Choosing moments to bound the energy of a seven-site cluster with 13 bonds in the extended Hubbard model

The seven sites have one orbital each, and the 13 bonds are 1–2–…–7, 1–7, 2–5, 2–6, 3–7, 4–6, 4–7 and 5–7. The Hamiltonian is H = −t Σ hᵢⱼ + U Σ nᵢ↑nᵢ↓ + V Σ (nᵢ − 1)(nⱼ − 1), where hᵢⱼ = Σσ (c†ᵢσ cⱼσ + h.c.) hops along a bond. Here t = 1, U = 8 and V = 3 on the bonds, so energies are in units of t.

E₀ is the lowest energy of this finite lattice model with nine electrons. Which of 11 families of constraints raise a lower bound on it most cheaply?

Bounds are rounded outwards (lower ones down, upper ones up), and in the table of candidates, shares between 1.5% and 2% are rounded down. Unless stated otherwise, gaps and percentages come from the printed numbers.

The one-electron levels are −3.895, −0.732, −0.397, 0, 1, 1.292 and 2.732, so nine free electrons leave an open shell, with one in the orbital at 1, at a total of −9.05. With the interaction, the best determinant found gives E₀ ≤ 8.1635, and a Lanczos vector of spin 1/2 over 735 determinants gives E₀ ≤ 8.0852. Their difference, 0.0783, serves as the correlation energy.

A ground state chosen with total Sᶻ = ½ makes the matrix ⟨A†B⟩ positive semidefinite for A, B in any list of operators, and has ⟨A†(Σnᵢ − 9)⟩ = ⟨A†(Sᶻ − ½)⟩ = 0, so the least ⟨H⟩ under these conditions is a lower bound. The first list has 1, cᵢσ, nᵢ, nᵢ↑nᵢ↓, cᵢ↑cᵢ↓, the spins Sᵢ and their adjoints. Averaging over the symmetry (5↔6) leaves 223 unknown moments, and the bound is 3.9907. No state has the optimal moments found. They make site 2 empty, single and double with probabilities p₀ = 0.452, p₁ = 0.104 and p₂ = 0.444, for which Cauchy–Schwarz limits √(⟨h₁₂⟩² + ⟨h₂₃⟩² + ⟨h₂₅⟩² + ⟨h₂₆⟩²) to √(8p₁)(√p₀ + √p₂) = 1.22, yet they have √(0.586² + 1.083² + 0.758² + 0.758²) = 1.63.

At site 3 the equations of motion are
  [c₃↑, H] = −c₂↑ − c₄↑ − c₇↑ + 8n₃↓c₃↑ + φc₃↑,
  [n₃↓c₃↑, H] = 8n₃↓c₃↑ + φn₃↓c₃↑ − (n₃↓c₂↑ − S⁻₃c₂↓ + c†₂↓c₃↑c₃↓) − (n₃↓c₄↑ − S⁻₃c₄↓ + c†₄↓c₃↑c₃↓) − (n₃↓c₇↑ − S⁻₃c₇↓ + c†₇↓c₃↑c₃↓),
where φ = 3(n₂ − 1) + 3(n₄ − 1) + 3(n₇ − 1) is the potential of the other sites.
They suggest some of these 11 candidates, each taken together with adjoints, spin-rotated images and i ↔ j:
- Hubbard operators: nᵢ↓cᵢ↑ on the 7 sites
- bond hops: c†ᵢσ cⱼσ′ on the 13 bonds
- bond pairs: cᵢσ cⱼσ′ on the 13 bonds
- spin-dressed electrons: Sᶻᵢcⱼ↑ + S⁻ᵢcⱼ↓ on the 13 bonds
- pair-dressed holes: c†ⱼ↓cᵢ↑cᵢ↓ on the 13 bonds
- electron triples: cᵢ↑cᵢ↓cⱼ↑ on the 13 bonds
- spin twists: Sᵢ×Sⱼ on the 13 bonds
- distant spin dressings: Sᶻᵢcₖ↑ + S⁻ᵢcₖ↓ on the 8 pairs i, k two bonds apart
- distant hops: c†ᵢσ cₖσ′ on the 8 pairs i, k two bonds apart
- two-site density matrices: ρ ⪰ 0 on the 13 bonds
- three-site density matrices: ρ ⪰ 0 on the 26 connected triples

Each round tries every candidate left. The table gives the share of the remaining gap that it closes, and in brackets the moments that it adds. Of those that close at least 2% and a third of the round's largest share, the best per added moment is kept. A row ends when its family is kept, and too large means over 3500 moments. Nothing tried in round 6 reaches 2%, so we stop there. Figures for sets whose bounds aren't printed use unrounded values.

candidate | round 1 | round 2 | round 3 | round 4 | round 5 | round 6
Hubbard operators | 5% (94) | 15% (36) | 5% (36) | 3% (36) | 0.1% (12) | 0% (12)
bond hops | 78% (738) | 74% (700)
bond pairs | 20% (400) | 12% (362) | 26% (114)
spin-dressed electrons | 1% (606) | 6% (548) | 5% (374) | 2% (374) | <0.1% (328) | 0.4% (328)
pair-dressed holes | 12% (491) | 4% (453) | 7% (332) | 6% (280) | 1.5% (234) | 1% (124)
electron triples | 12% (541) | <0.1% (501) | 5% (406) | 2% (354) | 11% (328)
spin twists | 0.1% (145) | 0.2% (145) | 2% (499) | 1% (499) | 1% (747) | 1% (747)
distant spin dressings | 1% (283) | 1% (283) | 1.6% (203) | 1% (203) | 0% (134) | 0% (134)
distant hops | 45% (386) | 33% (386) | 67% (364) | 67% (250)
two-site density matrices | 40% (58)
three-site density matrices | 82% (2857) | 69% (2799) | 58% (2373) | 50% (2321) | too large | too large

round | added | moments | largest block | seconds for the kept set | E₀ ≥ | gap/correlation energy
1 | two-site density matrices | 281 | 17 | 0.3 | 5.6398 | 3123%
2 | bond hops | 981 | 55 | 1.5 | 7.4471 | 815%
3 | bond pairs | 1095 | 55 | 1.6 | 7.6119 | 604%
4 | distant hops | 1345 | 79 | 4.4 | 7.9281 | 201%
5 | electron triples | 1673 | 79 | 5.3 | 7.9447 | 179%

The spin-dressed electrons work together with the two-site density matrices: they raise the bound by 0.043 in round 1, but by 0.143 in round 2. Once the bond hops are in, the gain from three-site density matrices falls from 1.697 to 0.369. Leaving one family out of the final set multiplies its gap by 1.06 (two-site density matrices), 11 (bond hops), 1.19 (bond pairs), 3.3 (distant hops) and 1.12 (electron triples).

Here are some uncertified moments of the optima found, beside the symmetry-averaged trial state's.

moment | round 1 | round 2 | round 5 | trial state
⟨n₁⟩ | 1.682 | 1.764 | 1.895 | 1.936
⟨n₂⟩ | 0.678 | 0.644 | 0.307 | 0.191
⟨n₃⟩ | 1.656 | 1.716 | 1.880 | 1.928
⟨n₄⟩ | 1.121 | 1.087 | 1.002 | 0.994
⟨n₅⟩ | 1.636 | 1.616 | 1.815 | 1.883
⟨n₁↑n₁↓⟩ | 0.682 | 0.766 | 0.895 | 0.937
⟨n₂↑n₂↓⟩ | 0.291 | 0.141 | 0.030 | 0.004
⟨n₃↑n₃↓⟩ | 0.656 | 0.725 | 0.881 | 0.929
⟨n₄↑n₄↓⟩ | 0.136 | 0.145 | 0.066 | 0.049
⟨n₅↑n₅↓⟩ | 0.637 | 0.618 | 0.816 | 0.885
⟨h₁₂⟩ | 0.630 | 0.644 | 0.483 | 0.449
⟨h₁₇⟩ | 0.996 | 0.719 | 0.517 | 0.462
⟨h₂₃⟩ | 0.681 | 0.632 | 0.480 | 0.457
⟨h₂₅⟩ | 0.631 | 0.611 | 0.573 | 0.573
⟨h₃₄⟩ | 0.672 | 0.447 | 0.262 | 0.212

The mean occupations per one-electron orbital, each rounded on its own, are:

level | round 1 | round 2 | round 5 | trial state
−3.895 | 1.977 | 1.903 | 1.851 | 1.825
−0.732 | 1.736 | 1.721 | 1.462 | 1.404
−0.397 | 1.858 | 1.745 | 1.681 | 1.678
0.000 | 1.253 | 1.282 | 1.107 | 1.056
1.000 | 1.619 | 1.587 | 1.906 | 1.997
1.292 | 0.515 | 0.617 | 0.644 | 0.670
2.732 | 0.041 | 0.144 | 0.349 | 0.368

With the multipliers checked in interval arithmetic, the families kept give 7.9447 ≤ E₀ ≤ 8.0852. For other values of V, here is the bracket with the first list and Hubbard operators, and the share of it that one more family closes. Families that would need 1800 moments or more in the original model are left out.

V | 0 | 1 | 2 | 4 | 8
E₀ ≤ | 9.842 | 10.225 | 10.326 | 2.068 | −24.831
E₀ ≥ | 8.873 | 8.111 | 6.937 | −0.725 | −26.262
bond hops | 19% | 42% | 51% | 95% | 99.6%
bond pairs | 1% | 7% | 8% | 44% | 81%
spin-dressed electrons | 64% | 27% | 11% | 5% | 16%
pair-dressed holes | 12% | 13% | 13% | 21% | 47%
electron triples | 0% | 11% | 11% | 34% | 54%
spin twists | 0% | 0% | 0% | 0.1% | 1%
distant spin dressings | 28% | 12% | 5% | 4% | 7%
distant hops | 0% | 19% | 27% | 58% | 76%
two-site density matrices | 31% | 40% | 40% | 55% | 74%